Closing an energy window from both sides: 8 electrons in 7 orbitals of oxamide with the three bonds at N5 in one plane

Oxamide (C₂H₄N₂O₂, SMILES NC(=O)C(N)=O, with its heavy atoms numbered from the left), with the three bonds at N5 in one plane. Bond lengths in Å: N1–C2, C4–N5 1.34; C2–O3, C4–O6 1.21; C2–C4 1.54. We keep 8 electrons in 7 localized RHF/6-31G orbitals, and freeze the other 38. Filled in the mean field: 1 = σ(C2–C4), 2 = π(C4–O6), 3 = π(C2–O3), 4 = p(N1). Empty: 5 = π*(N5–C4–O6), 6 = π*(N1–C2–O3), 7 = σ*(C2–C4).

H = Σ h_pq E_pq + ½ Σ (pq|rs)(E_pq E_rs − δ_qr E_ps), where E_pq = a_p†a_q + b_p†b_q, and a and b annihilate up and down electrons. Our bounds are for this finite model, defined by these rounded integrals, with h_pq = h_qp, (pq|rs) = (qp|rs) = (rs|pq) and all others zero. Repulsion integrals under 10 were replaced by their mean field. All energies are in millihartree.
h11 = −3504, h22 = −2573, h33 = −2700, h44 = −2611, h55 = −2290, h66 = −2565, h77 = −2549, h17 = −95, h23 = −51, h24 = −21, h25 = 125, h26 = 32, h34 = −157, h35 = 10, h36 = 205, h45 = 10, h46 = 114, h56 = −63
(11|11) = 708, (11|22) = 341, (11|33) = 341, (11|44) = 301, (11|55) = 435, (11|66) = 435, (11|77) = 637, (22|22) = 602, (22|33) = 181, (22|44) = 201, (22|55) = 487, (22|66) = 216, (22|77) = 351, (33|33) = 602, (33|44) = 270, (33|55) = 216, (33|66) = 487, (33|77) = 351, (44|44) = 587, (44|55) = 207, (44|66) = 380, (44|77) = 300, (55|55) = 530, (55|66) = 251, (55|77) = 437, (66|66) = 530, (66|77) = 437, (77|77) = 621
(12|12) = 11, (13|13) = 11, (15|15) = 28, (16|16) = 28, (17|17) = 154, (25|25) = 135, (34|34) = 12, (36|36) = 135, (46|46) = 73, (57|57) = 25, (67|67) = 25
(11|23) = 14, (11|25) = −86, (11|34) = 34, (11|36) = −86, (11|46) = −57, (11|56) = −14, (22|17) = −67, (22|25) = 107, (22|26) = 26, (22|34) = 11, (22|35) = −18, (22|36) = −28, (22|45) = −14, (33|17) = 67, (33|25) = −28, (33|26) = −18, (33|34) = −15, (33|35) = 26, (33|36) = 107, (33|46) = −73, (44|17) = 47, (44|25) = −11, (44|26) = −11, (44|36) = −57, (44|45) = 19, (44|46) = 99, (55|17) = −101, (55|25) = −25, (55|26) = 19, (55|34) = 13, (55|35) = −19, (55|36) = −32, (55|45) = −13, (55|46) = −20, (55|56) = −12, (66|17) = 101, (66|25) = −32, (66|26) = −19, (66|34) = 17, (66|35) = 19, (66|36) = −25, (66|46) = −52, (66|56) = −12, (77|23) = 11, (77|25) = −75, (77|34) = 31, (77|36) = −75, (77|46) = −56, (77|56) = −19
(12|15) = −17, (12|57) = 14, (13|16) = −17, (13|67) = −14, (14|16) = −10, (15|27) = 13, (15|57) = −25, (16|37) = −13, (16|67) = 25, (17|25) = 30, (17|26) = −13, (17|34) = 11, (17|35) = 13, (17|36) = −30, (17|46) = −21, (25|56) = 10, (27|57) = −12, (34|36) = −36, (34|46) = −12, (36|56) = 10, (37|67) = −12

We want a narrow window on the energy E of the lowest singlet. Is the lower bound or the trial state more at fault? The variational 2-RDM (two-electron reduced density matrix) lower bound, or bootstrap, is a semidefinite program. Its unknowns are the one- and two-body moments (expectation values), and it minimizes ⟨H⟩ under conditions that the true state meets. The moments that it finds, the minimizer, need not be those of any state. They can be taken real, and averaged over spin rotations and the changes of orbitals' signs that leave H unchanged. We start with the sum rules ⟨N⟩ = 8, ⟨E_pq N⟩ = 8⟨E_pq⟩ and ⟨S²⟩ = 0, and with ⟨O†O⟩ ≥ 0 for every O that removes two electrons (the P condition), adds two (Q) or moves one (G). At each step we try further conditions, going on to larger ones, up to a limit, if none gains much. We shortlist them by their results, and from that list keep the cheapest that gains at least two thirds as much as the best. We then try some larger trial states, and take the smallest that would gain more than that condition did. As if full CI were out of reach, we allow at most 416 coefficients.

For orbital 1, say, α1 = a1†a1, β1 = b1†b1, α1′ = 1 − α1, n1 = E11, m1 = 2 − n1, S1 is its spin, and z1, s1 and d1 project on zero, single and double occupation. A configuration lists the number of electrons in each orbital. The upper bound comes from a cheap configuration-interaction (CI) trial state, here CI in the configurations 2222000, 2202020, 2022200, 0222002, 2220020, 1212011, 1122101, 1221011 and 0222020, at −13859.580. Its main configurations, with their weights rounded down, are 2222000 95.7%, 2022200 1.5%, 2202020 1.5%, 0222002 0.55%, 2220020 0.30%, 1122101 0.09%. We start from the minimizer's likeliest configuration, and add others, now and later, in order of their gains in perturbation theory. Numbers are computed in floating point unless they are called proved. Proved bounds are rounded outwards. Unproved energies and gains can be off by 1 in their last digit, as we round them so that they add up. Working uses the printed numbers, an expectation value given without working uses the unrounded moments, and a 0 may be a small number rounded.

Step 1. P, Q and G give −13871.348, which leaves a gap of 11.768. We show a few of the moments, rounded, in units of 10⁻⁴. We mostly pick ones that differ a lot from the trial state's, or that a test below depends on.
moment | meaning | trial state | minimizer
n5 | electrons in π*(N5–C4–O6) | 322 | 503
n6 | electrons in π*(N1–C2–O3) | 388 | 578
m1m3 | holes in σ(C2–C4) times holes in π(C2–O3) | 10 | 149
m1n6 | holes in σ(C2–C4) times electrons in π*(N1–C2–O3) | 22 | 161
m1n7 | holes in σ(C2–C4) times electrons in σ*(C2–C4) | 245 | 368
E52² | a pair from π(C4–O6) to π*(N5–C4–O6) | −2444 | −2899
E63² | a pair from π(C2–O3) to π*(N1–C2–O3) | −2434 | −2870
Against the trial state, the minimizer changes the terms of H that move no electrons by +24.51. Among the others, it saves most on moving a pair from π(C4–O6) to π*(N5–C4–O6) (−6.14), then a pair from π(C2–O3) to π*(N1–C2–O3) (−5.89), then a pair from σ(C2–C4) to σ*(C2–C4) (−3.39).
With K = n5 + n6 + n7 electrons excited, ⟨K(K − 1)⟩/⟨K⟩ would be 1 for double excitations alone. It is 1.00 in the trial state and 1.59 in the minimizer, whose excitations come in larger bunches.

Erdahl's T1 condition is ⟨O†O + OO†⟩ ≥ 0 for any sum O of products of three annihilators. The three-body terms cancel. T2 is like T1, but for products of a creator followed by two annihilators. The negative eigenvalues of the whole T1 matrix, over spin orbitals, add up to −1105 in those units, with most weight on products of the orbitals 167 (13%), 235 (9%), 157 (9%) and 125 (8%). Those of T2 add up to −5926, led by 3†17 (4%), 2†17 (4%), 7†25 (3%) and 1†17 (3%).

To find the numbered tests, we scan thousands of simple inequalities at the minimizer, and pick a few that it breaks, favouring short ones with a large estimated gain.

(1) This tests the amplitude for moving two electrons from σ(C2–C4) and π*(N1–C2–O3) to π(C2–O3) and σ*(C2–C4) with the T1 operators u = a1b6a7, v = b1a6a7 and w = a3a7b7, writing (u,v) for ⟨u†v + vu†⟩.
(u,u) = ⟨α1β6α7 + α1′β6′α7′⟩ = ⟨½ m1 − ¼ m1n6 − ¼ m1n7 + ¼ n6n7 − ⅓ S1·S6 + ⅓ S1·S7 − ⅓ S6·S7⟩ = ½(197) − ¼(161) − ¼(368) + ¼(104) − ⅓(6) + ⅓(−15) − ⅓(−7) ≈ −12.4, which is already impossible
(v,v) = ⟨β1α6α7 + β1′α6′α7′⟩ = ⟨½ m1 − ¼ m1n6 − ¼ m1n7 + ¼ n6n7 − ⅓ S1·S6 − ⅓ S1·S7 + ⅓ S6·S7⟩ = ½(197) − ¼(161) − ¼(368) + ¼(104) − ⅓(6) − ⅓(−15) + ⅓(−7) ≈ −7.1, which is already impossible
(w,w) = ⟨α3α7β7 + α3′α7′β7′⟩ = ⟨½ m3 + d7 − ½ m3n7⟩ = ½(489) + 86 − ½(101) = 280
(u,v) = ⟨−a1†b6†b1a6⟩ = ⟨⅔ S1·S6⟩ = ⅔(6) = 4
(u,w) = ⟨−a3†b7†b6a1⟩ = ⟨−⅓ E31E76 − ⅙ E71E36⟩ = −⅓(241) − ⅙(−91) ≈ −65
(v,w) = ⟨a3†b7†b1a6⟩ = ⟨⅙ E31E76 + ⅓ E71E36⟩ = ⅙(241) + ⅓(−91) ≈ 9.8
For O = 5u − v + w, (O,O) = 25(−12.4) + (−7.1) + 280 − 10(4) + 10(−65) − 2(9.8) ≈ −747, which is impossible. The trial state gives 91.

(2) An odd number of electrons in σ(C2–C4), π(C2–O3) and σ*(C2–C4) leaves a net spin. With Y = m1 − m3 − n7 + 1 and T = S1 − S3 + S7, Y + 2Tz is odd, so its square is at least 1, and averaging over rotations gives 3Y² + 4T² ≥ 3.
⟨Y²⟩ = ⟨1 + 3 m1 − m3 − n7 + 2 z1 + 2 z3 + 2 d7 − 2 m1m3 − 2 m1n7 + 2 m3n7⟩ = 10000 + 3(197) − 489 − 195 + 2(89) + 2(223) + 2(86) − 2(149) − 2(368) + 2(101) = 9871
⟨T²⟩ = ⟨¾ s1 + ¾ s3 + ¾ s7 − 2 S1·S3 + 2 S1·S7 − 2 S3·S7⟩ = ¾(18) + ¾(44) + ¾(23) − 2(−5) + 2(−15) − 2(6) ≈ 32
⟨3Y² + 4T² − 3⟩ = 3(9871) + 4(32) − 30000 = −259, which is impossible. The trial state gives 170. Mixing in 259/429 ≈ 60% of the trial state would repair it, so alone it can close at most that much of the gap.

T2′ extends T2 by letting each of its two squares add its own single annihilators, on any of the same orbitals, to O. Braces limit O to some orbitals. Three sets in braces give the orbitals for each of O's three factors. We can ask that a few orbitals have a positive reduced density matrix, with only the electron numbers and spins that the other orbitals can complete. Its higher moments are new unknowns, shared with any other condition on those orbitals.
A condition's cost is its number of Lagrange multipliers: one for an equation or inequality, and r(r + 1)/2 for each spin block with r rows, which makes 3724 for P, Q and G. Its least eigenvalue is that of its matrix at the current minimizer, in the moments' units, with a row for each distinct product of operators. Its gain is the rise in the bound when we add it and solve again. A density matrix has a row for each allowed state. Higher moments are chosen to make the least eigenvalue as large as possible, even where kept conditions share them.
To search for good orbitals for a type of condition, we estimate the gains of many choices, solve with up to three of the most promising, and list the best. Other candidates may just take the orbitals of a numbered test. In all we solve with 13 conditions, and list 7.
condition | cost | least eigenvalue | gain
(2) alone | 1 | – | 0.077
(1) alone | 1 | – | 0.505
T2′ on {1,7} | 81 | −0.78 | 0.004
density matrix of {1,5,7} | 105 | −1.3 | 0.921
(2) for every choice of orbitals | 105 | – | 0.113
T1 on {1,3,6,7} | 220 | −36 | 1.312
T2 on {1,2,5}†{1,7}{1,5,7} | 345 | −28 | 1.401
We keep T1 on {1,3,6,7}, and the gap falls to 10.456.

We can also lower the upper bound. The trial state has 12 coefficients, one for each spin-adapted configuration, and we try some with more.
trial state | coefficients | fall in energy
the same CI with 2122100 and 2212010 added | 14 | 1.768
CI with no singly occupied orbital (DOCI) | 35 | −1.806
CISD (up to two electrons moved from 2222000) | 91 | 3.805
CISDT (up to three electrons moved from 2222000) | 255 | 4.193
We move to the same CI with 2122100 and 2212010 added, at −13861.348, and the gap falls to 8.688.

Step 2.
moment | meaning | trial state | minimizer
m1n7 | holes in σ(C2–C4) times electrons in σ*(C2–C4) | 245 | 333
m2n6 | holes in π(C4–O6) times electrons in π*(N1–C2–O3) | 0 | 173
m4n7 | holes in p(N1) times electrons in σ*(C2–C4) | 4 | 71
n5n6 | electrons in π*(N5–C4–O6) times electrons in π*(N1–C2–O3) | 0 | 190
E52² | a pair from π(C4–O6) to π*(N5–C4–O6) | −2565 | −2892
⟨K(K − 1)⟩/⟨K⟩ is 1.64, against 0.97 in the trial state.

The negative eigenvalues of T1 add up to −881, led by 157 (11%), 125 (8%), 257 (7%) and 235 (7%). Those of T2 add up to −4951, led by 2†17 (4%), 7†25 (3%), 5†25 (3%) and 1†17 (3%).

(3) An odd number of electrons in σ(C2–C4), p(N1) and σ*(C2–C4) leaves a net spin. With Y = m1 + m4 − n7 − 1 and T = S1 − S4 + S7, Y + 2Tz is odd, so 3Y² + 4T² ≥ 3.
⟨Y²⟩ = ⟨1 − m1 − m4 + 3 n7 + 2 z1 + 2 z4 + 2 d7 + 2 m1m4 − 2 m1n7 − 2 m4n7⟩ = 10000 − 191 − 106 + 3(180) + 2(83) + 2(45) + 2(74) + 2(35) − 2(333) − 2(71) = 9909
⟨T²⟩ = ⟨¾ s1 + ¾ s4 + ¾ s7 − 2 S1·S4 + 2 S1·S7 − 2 S4·S7⟩ = ¾(25) + ¾(16) + ¾(32) − 2(0) + 2(−16) − 2(6) = 10.75
⟨3Y² + 4T² − 3⟩ = 3(9909) + 4(10.75) − 30000 = −230, which is impossible. The trial state gives 90. So alone it can close at most 230/320 ≈ 72% of the gap.

We solve with 12 conditions, and list 6.
condition | cost | least eigenvalue | gain
(3) alone | 1 | – | 0.150
T2′ on {1,5} | 81 | −3.2 | 0.004
T2 on {1,2,3}†{1}{5,6,7} | 216 | −20 | 1.165
T2 on {1,2,5}†{1,7}{1,5,7} | 345 | −23 | 0.840
density matrices of {1,2,7}, {1,3,7}, {1,5,7} and {1,6,7} | 420 | −1.8 | 0.907
T1 on {1,2,5,6,7} | 875 | −28 | 1.731
We keep T2 on {1,2,3}†{1}{5,6,7}, and the gap falls to 7.523.

trial state | coefficients | fall in energy
the same CI with 2002220 and 0022202 added | 16 | 0.972
the same CI with 2002220, 0022202, 0202022, 2022110, 2202110, 0222200, 1212101 and 1122011 added | 24 | 2.848
CI with a fixed number of electrons in each group of orbitals (2 in {1,7}, 2 in {2,5}, 2 in {3,6}, 2 in {4}) | 37 | −3.080
multireference CISD (up to two electrons moved from 2222000, 2022200 or 2202020) | 202 | 3.979
We move to the same CI with 2002220, 0022202, 0202022, 2022110, 2202110, 0222200, 1212101 and 1122011 added, at −13864.196, and the gap falls to 4.675.

Step 3.
moment | meaning | trial state | minimizer
m1n6 | holes in σ(C2–C4) times electrons in π*(N1–C2–O3) | 28 | 199
m1n7 | holes in σ(C2–C4) times electrons in σ*(C2–C4) | 262 | 310
n5n6 | electrons in π*(N5–C4–O6) times electrons in π*(N1–C2–O3) | 19 | 215
E51² | a pair from σ(C2–C4) to π*(N5–C4–O6) | −255 | −680
E52² | a pair from π(C4–O6) to π*(N5–C4–O6) | −2734 | −2872
Against the trial state, the minimizer changes the terms of H that move no electrons by +10.98. Among the others, it saves most on moving a pair from π(C4–O6) to π*(N5–C4–O6) (−1.87), then an electron from π*(N5–C4–O6) to π*(N1–C2–O3) (−1.48), then a pair from π(C2–O3) to π*(N1–C2–O3) (−1.42).
⟨K(K − 1)⟩/⟨K⟩ is 1.68, against 1.01 in the trial state.

The negative eigenvalues of T1 add up to −767, led by 235 (10%), 157 (10%), 167 (7%) and 257 (6%). Those of T2 add up to −4100, led by 5†25 (3%), 7†25 (3%), 2†17 (3%) and 6†25 (3%).

(4) This tests the amplitude for moving a pair from σ(C2–C4) to π*(N5–C4–O6) with the T1 operators u = a1b1a7, v = a2b2a7 and w = a5b5a7.
(u,u) = ⟨α1β1α7 + α1′β1′α7′⟩ = ⟨½ n7 + z1 − ½ m1n7⟩ = ½(166) + 75 − ½(310) = 3
(v,v) = ⟨α2β2α7 + α2′β2′α7′⟩ = ⟨½ n7 + z2 − ½ m2n7⟩ = ½(166) + 219 − ½(113) = 245.5
(w,w) = ⟨α5β5α7 + α5′β5′α7′⟩ = ⟨1 − n5 − ½ n7 + d5 + ½ n5n7⟩ = 10000 − 510 − ½(166) + 228 + ½(131) = 9700.5
(u,v) = ⟨a2†b2†b1a1⟩ = ⟨½ E21²⟩ = ½(79) = 39.5
(u,w) = ⟨a5†b5†b1a1⟩ = ⟨½ E51²⟩ = ½(−680) = −340
(v,w) = ⟨a5†b5†b2a2⟩ = ⟨½ E52²⟩ = ½(−2872) = −1436
For O = 18u + 4v + w, (O,O) = 324(3) + 16(245.5) + 9700.5 + 144(39.5) + 36(−340) + 8(−1436) = −3439.5, which is impossible. The trial state gives 2038.

(5) X = m1 − n7, or 2 less the electrons in σ(C2–C4) and σ*(C2–C4), takes integer values, so X² ≥ X.
⟨X⟩ = ⟨m1 − n7⟩ = 34
⟨X²⟩ = ⟨m1 + n7 + 2 z1 + 2 d7 − 2 m1n7⟩ = 27
⟨½X(X − 1)⟩ = ½(27) − ½(34) = −3.5, which is impossible. The trial state gives 3.5. So alone it can close at most 3.5/7 ≈ 50% of the gap.

We solve with 10 conditions, and list 6.
condition | cost | least eigenvalue | gain
(5) alone | 1 | – | 0.011
T2′ on {5,6} | 81 | −0.22 | 0.000
T1 on {1,2,5,7} | 220 | −20 | 0.501
T1 on {1,2}{1,5,7}{1,2,3,5,6} | 846 | −21 | 0.731
T1 on {1,2,5,6,7} | 875 | −22 | 1.058
T2 on {1,2,5,6}†{1,7}{1,2,5} | 1200 | −28 | 0.506
We keep T1 on {1,2}{1,5,7}{1,2,3,5,6}, and the gap falls to 3.944.

trial state | coefficients | fall in energy
the same CI with 2211020, 2020220, 0220022 and 2122010 added | 28 | 0.477
multireference CISD (up to two electrons moved from 2222000 or 2022200) | 148 | 0.563
multireference CISD (up to two electrons moved from 2222000, 2022200 or 2202020) | 202 | 1.131
CI with at most two singly occupied orbitals | 245 | −3.431
We move to multireference CISD (up to two electrons moved from 2222000, 2022200 or 2202020), at −13865.327, and the gap falls to 2.813.

Step 4. The unit is now 10⁻⁵.
moment | meaning | trial state | minimizer
m1n7 | holes in σ(C2–C4) times electrons in σ*(C2–C4) | 2640 | 3009
m3n5 | holes in π(C2–O3) times electrons in π*(N5–C4–O6) | 311 | 2149
n5n6 | electrons in π*(N5–C4–O6) times electrons in π*(N1–C2–O3) | 297 | 2387
E21² | a pair from σ(C2–C4) to π(C4–O6) | 364 | 588
E64² | a pair from p(N1) to π*(N1–C2–O3) | −11278 | −12357
⟨K(K − 1)⟩/⟨K⟩ is 1.72, against 1.02 in the trial state.

The negative eigenvalues of T1 add up to −3749, led by 166 (7%), 356 (6%), 366 (5%) and 346 (5%). Those of T2 add up to −26986, led by 6†36 (3%), 3†16 (3%), 6†37 (3%) and 5†25 (3%).

(6) This tests the amplitude for moving a pair from σ(C2–C4) to π(C4–O6) with the T1 operators u = a1b1a7, v = a2b2a7 and w = a3b3a7.
(u,u) = ⟨α1β1α7 + α1′β1′α7′⟩ = ⟨½ n7 + z1 − ½ m1n7⟩ = ½(1689) + 707 − ½(3009) = 47
(v,v) = ⟨α2β2α7 + α2′β2′α7′⟩ = ⟨½ n7 + z2 − ½ m2n7⟩ = ½(1689) + 2141 − ½(975) = 2498
(w,w) = ⟨α3β3α7 + α3′β3′α7′⟩ = ⟨½ n7 + z3 − ½ m3n7⟩ = ½(1689) + 2083 − ½(1378) = 2238.5
(u,v) = ⟨a2†b2†b1a1⟩ = ⟨½ E21²⟩ = ½(588) = 294
(u,w) = ⟨a3†b3†b1a1⟩ = ⟨½ E31²⟩ = ½(576) = 288
(v,w) = ⟨a3†b3†b2a2⟩ = ⟨½ E32²⟩ = ½(242) = 121
For O = 10u − v − w, (O,O) = 100(47) + 2498 + 2238.5 − 20(294) − 20(288) + 2(121) = −1961.5, which is impossible. The trial state gives 1939.

Doublet or quartet limits O to that spin.
We solve with 16 conditions, and list 9.
condition | cost | least eigenvalue | gain
T1 on {7}{1,2,3}{1,2,3} | 51 | −21 | 0.037
T1 on {1,5,6,7} | 220 | −65 | 0.282
T1 on {1,2,3,7} | 220 | −21 | 0.037
density matrices of {1,2,7}, {1,5,7} and {2,5,6} | 315 | −16 | 0.247
T1 on {1,2,5,6,7} | 875 | −84 | 0.379
density matrix of {1,5,6,7} | 902 | −6.5 | 0.581
T2 on {2,3,5,6}†{2,6}{2,3,5,6} | 1386 | −197 | 0.096
T1 on {1,3,4,5,6,7} | 2695 | −193 | 0.746
quartet T2 on {1,2,3,4,5,6}†{1,3,5,6,7}{2,3,5,6,7} | 4095 | −171 | 0.559
We keep the density matrix of {1,5,6,7}, and the gap falls to 2.232.

trial state | coefficients | fall in energy
the same CI with 0220022, 1220021 and 0212012 added | 205 | 0.168
the same CI with 0220022, 1220021, 0212012, 0122102, 0002222, 1120121, 1112111 and 0122120 added | 215 | 0.248
The condition gained more, so the trial state stays.

Step 5. The unit is now 10⁻⁴.
moment | meaning | trial state | minimizer
m3n5 | holes in π(C2–O3) times electrons in π*(N5–C4–O6) | 31 | 214
m3n6 | holes in π(C2–O3) times electrons in π*(N1–C2–O3) | 837 | 882
n5n6 | electrons in π*(N5–C4–O6) times electrons in π*(N1–C2–O3) | 30 | 223
E64² | a pair from p(N1) to π*(N1–C2–O3) | −1128 | −1224
E61E73 | electrons from σ(C2–C4) to π*(N1–C2–O3) and from π(C2–O3) to σ*(C2–C4) | 213 | 341
Against the trial state, the minimizer changes the terms of H that move no electrons by +5.49. Among the others, it saves most on moving two electrons from σ(C2–C4) and π(C2–O3) to π*(N1–C2–O3) and σ*(C2–C4) (−0.73), then a pair from π(C4–O6) to π*(N5–C4–O6) (−0.72), then a pair from p(N1) to π*(N1–C2–O3) (−0.70).
⟨K(K − 1)⟩/⟨K⟩ is 1.47, against 1.02 in the trial state.

The negative eigenvalues of T1 add up to −271, led by 356 (11%), 367 (8%), 257 (7%) and 366 (7%). Those of T2 add up to −1893, led by 6†36 (4%), 4†36 (4%), 3†36 (3%) and 2†36 (3%).

(7) This tests the amplitude for moving a pair from p(N1) to π*(N1–C2–O3) with the T1 operators u = a3a6b6, v = a4a6b6 and w = a3a4b4.
(u,u) = ⟨α3α6β6 + α3′α6′β6′⟩ = ⟨½ m3 + d6 − ½ m3n6⟩ = ½(463) + 247 − ½(882) = 37.5
(v,v) = ⟨α4α6β6 + α4′α6′β6′⟩ = ⟨½ m4 + d6 − ½ m4n6⟩ = ½(98) + 247 − ½(183) = 204.5
(w,w) = ⟨α3α4β4 + α3′α4′β4′⟩ = ⟨1 − ½ m3 − m4 + z4 + ½ m3m4⟩ = 10000 − ½(463) − 98 + 41 + ½(28) = 9725.5
(u,v) = ⟨−a4†a3 + a4†a3α6 + a4†a3β6⟩ = ⟨−½ E43 + ½ E43n6⟩ = −½(54) + ½(109) = 27.5
(u,w) = ⟨a6†b6†b4a4⟩ = ⟨½ E64²⟩ = ½(−1224) = −612
(v,w) = ⟨−a6†b6†b4a3⟩ = ⟨−½ E63E64⟩ = −½(276) = −138
For O = 17u − 2v + w, (O,O) = 289(37.5) + 4(204.5) + 9725.5 − 68(27.5) + 34(−612) − 4(−138) = −745, which is impossible. The trial state gives 1449. So alone it can close at most 745/2194 ≈ 34% of the gap.

We solve with 10 conditions, and list 7.
condition | cost | least eigenvalue | gain
(7) alone | 1 | – | 0.019
(7) for every choice of orbitals | 210 | – | 0.019
density matrices of {2,3,6}, {2,5,6}, {3,4,6} and {3,5,6} | 420 | −1.7 | 0.412
T1 on {3,5}{1,2,3,6}{2,4,5,7} | 1609 | −12 | 0.079
T1 on {1,3,4,5,6,7} | 2695 | −11 | 0.370
T2′ on {3,4,5,6} | 2928 | −32 | 0.302
T2 on {2,3,4,5,6}†{5,6}{2,3,4,5,6} | 3870 | −23 | 0.270
We keep the density matrices of {2,3,6}, {2,5,6}, {3,4,6} and {3,5,6}, and the gap falls to 1.820.

trial state | coefficients | fall in energy
the same CI with 0220022, 1220021 and 0212012 added | 205 | 0.168
the same CI with 0220022, 1220021, 0212012, 0122102, 0002222, 1120121, 1112111 and 0122120 added | 215 | 0.248
The condition gained more, so the trial state stays.

We stop here, at our limit of five steps.

These five additions cost 2604. Leaving out each addition in turn would lose 0.033, 0.215, 0.224, 0.634 and 0.412. For comparison, with the last trial state, P, Q and G would leave 1.741 with all of T1 at a cost of 6958, or 0.377 with all of T2′ at a cost of 74781.

For the conditions that we kept, the Lagrange multipliers write H as a constant plus terms with nonnegative expectation values (a sum-of-squares certificate, too long to print). Rounding them and the trial state, checking in exact arithmetic and rounding the result outwards proves −13867.148 ≤ E ≤ −13865.327.
Evaluating the certificate in the trial state shows where the remaining gap is, rounded so as to add up: 0.055 in P, 0.157 in Q, 0.784 in G, 0.072 in T1 on {1,3,6,7}, 0.113 in T2 on {1,2,3}†{1}{5,6,7}, 0.145 in T1 on {1,2}{1,5,7}{1,2,3,5,6}, 0.174 in the density matrix of {1,5,6,7} and 0.320 in the density matrices of {2,3,6}, {2,5,6}, {3,4,6} and {3,5,6}. Full CI, which is affordable here, gives −13865.625, so 0.298 of the gap is the trial state's own error.